Do 2sσ and 3dσ cross in NaF¹⁹⁺?

An electron in ℝ³ has H = −½Δ − 11/r_A − 9/r_B in atomic units, with A and B fixed R apart. In ξ = (r_A+r_B)/R and η = (r_B−r_A)/R, the level 2sσ has axial angular momentum m = 0, one node in ξ and no node in η, and 3dσ has m = 0, no node in ξ and 2 nodes in η (the names are those of the united atom). Are their energies E(R) ever equal?

Bounds are rounded outwards (lower ones down, upper ones up). The column "apart by at least" and the percentage come from the printed bounds.

2sσ starts from charge 20's 2s as −50 + 3300R². At large R, 2sσ becomes A's n = 2 parabolic state with n₁ = 1, n₂ = 0, at −121/8. There it is about −121/8 − 9/R + 27/(11R²).
3dσ starts from charge 20's 3d as −200/9 − (1760/63)R². 1sσ, 2pσ and 3dσ never cross, so at large R they end at −121/2 (n = 1 on A), −81/2 (n = 1 on B) and −121/8 (n = 2 on A), 3dσ with parabolic numbers n₁ = 0, n₂ = 1. There it is about −121/8 − 9/R − 27/(11R²).
These series put 2sσ lower at small R and 3dσ lower at large R.

With E = −2p²/R², 2r_Ar_B(H−E) is the sum of X = −∂(ξ²−1)∂ + p²(ξ²−1) − 20Rξ on ξ > 1 and Y = −∂(1−η²)∂ + p²(1−η²) − 2Rη on |η| < 1. 2sσ pairs X's second eigenvalue α with Y's lowest β, and 3dσ the lowest with the third. As α + β grows with p and vanishes at the level, a level is above a trial energy exactly when its α + β > 0 there. On Laguerre and Legendre series, X and Y are diagonal plus a sum of squares. Dropping the squares beyond a cut gives exact floors under α and β, and zeroing the coefficients beyond it gives ceilings.
At R = 0.3 and p = 1.15, 2sσ has α ≤ −1.4 and β ≤ 0.8, so α + β ≤ −0.6; 3dσ has α ≥ −6.0 and β ≥ 6.6, so α + β ≥ 0.6. So 2sσ < −2(1.15/0.3)² < 3dσ.
At R = 0.5 and p = 1.9, 2sσ has α ≥ −1.3 and β ≥ 1.8, so α + β ≥ 0.5; 3dσ has α ≤ −8.2 and β ≤ 7.9, so α + β ≤ −0.3. So 3dσ < −2(1.9/0.5)² < 2sσ.
Hence they cross between 0.3 and 0.5. At 0.5, cuts at N Laguerre and L Legendre terms give:
N | L | 3dσ | 2sσ | apart by at least | time
3 | 4 | [−38.0, −30.2] | [−27.5, −27.2] | 2.7 | 9 ms
3 | 6 | [−30.63, −30.59] | [−27.29, −27.27] | 3.3 | 9 ms

Bisecting [0.3, 0.5], with cuts that enclose each level to 1/30 of their difference before rounding:
R | 2sσ | 3dσ | lower | N, L (each the larger of the two levels')
0.4 | [−29.38, −29.36] | [−28.55, −28.53] | 2sσ | 3, 6
0.45 | [−28.3, −28.2] | [−29.8, −29.7] | 3dσ | 3, 6
0.42 | [−28.90, −28.89] | [−29.05, −29.04] | 3dσ | 4, 7
0.41 | [−29.14, −29.12] | [−28.81, −28.79] | 2sσ | 3, 6
0.415 | [−29.013, −29.011] | [−28.922, −28.920] | 2sσ | 4, 7
0.418 | [−28.943, −28.942] | [−28.996, −28.995] | 3dσ | 4, 7
0.416 | [−28.989, −28.988] | [−28.947, −28.945] | 2sσ | 4, 7
0.417 | [−28.9654, −28.9652] | [−28.9708, −28.9707] | 3dσ | 5, 7
A crossing lies in [0.416, 0.417], a range of 0.24%. The product RE falls as R grows, by the virial theorem, so the energy there is between 0.417×(−28.966)/0.416 ≥ −29.04 and 0.416×(−28.988)/0.417 ≤ −28.91, using long cuts for 2sσ's floor at 0.417 and its ceiling at 0.416.

There, uncertified, 2sσ has kinetic energy 19.4, ⟨ξ⟩ = 1.90 and ⟨η⟩ = 0.41 in its eigenfunctions of X and Y, and 3dσ has 39.3, 1.55 and −0.02, so the slopes differ by 19.9/0.416 ≈ 48. Both have m = 0, yet the non-crossing rule fails, because α is a further conserved quantity: about −1.39 for 2sσ and −7.28 for 3dσ.

Since RE falls, on a stretch [x, y] the difference 2sσ − 3dσ is at least (y × 2sσ's floor at y − x × 3dσ's ceiling at x)/y:
on [0.84, 1], (0.84×29.5 − 1×22.3)/1 ≥ 2.48;
on [0.63, 0.84], (0.63×31.2 − 0.84×23.3)/0.84 ≥ 0.100;
on [0.531, 0.63], (0.531×30.9 − 0.63×25.4)/0.63 ≥ 0.644;
on [0.5, 0.531], (0.5×30.5 − 0.531×26.8)/0.531 ≥ 1.91.
That excludes a crossing from 0.5 to 1.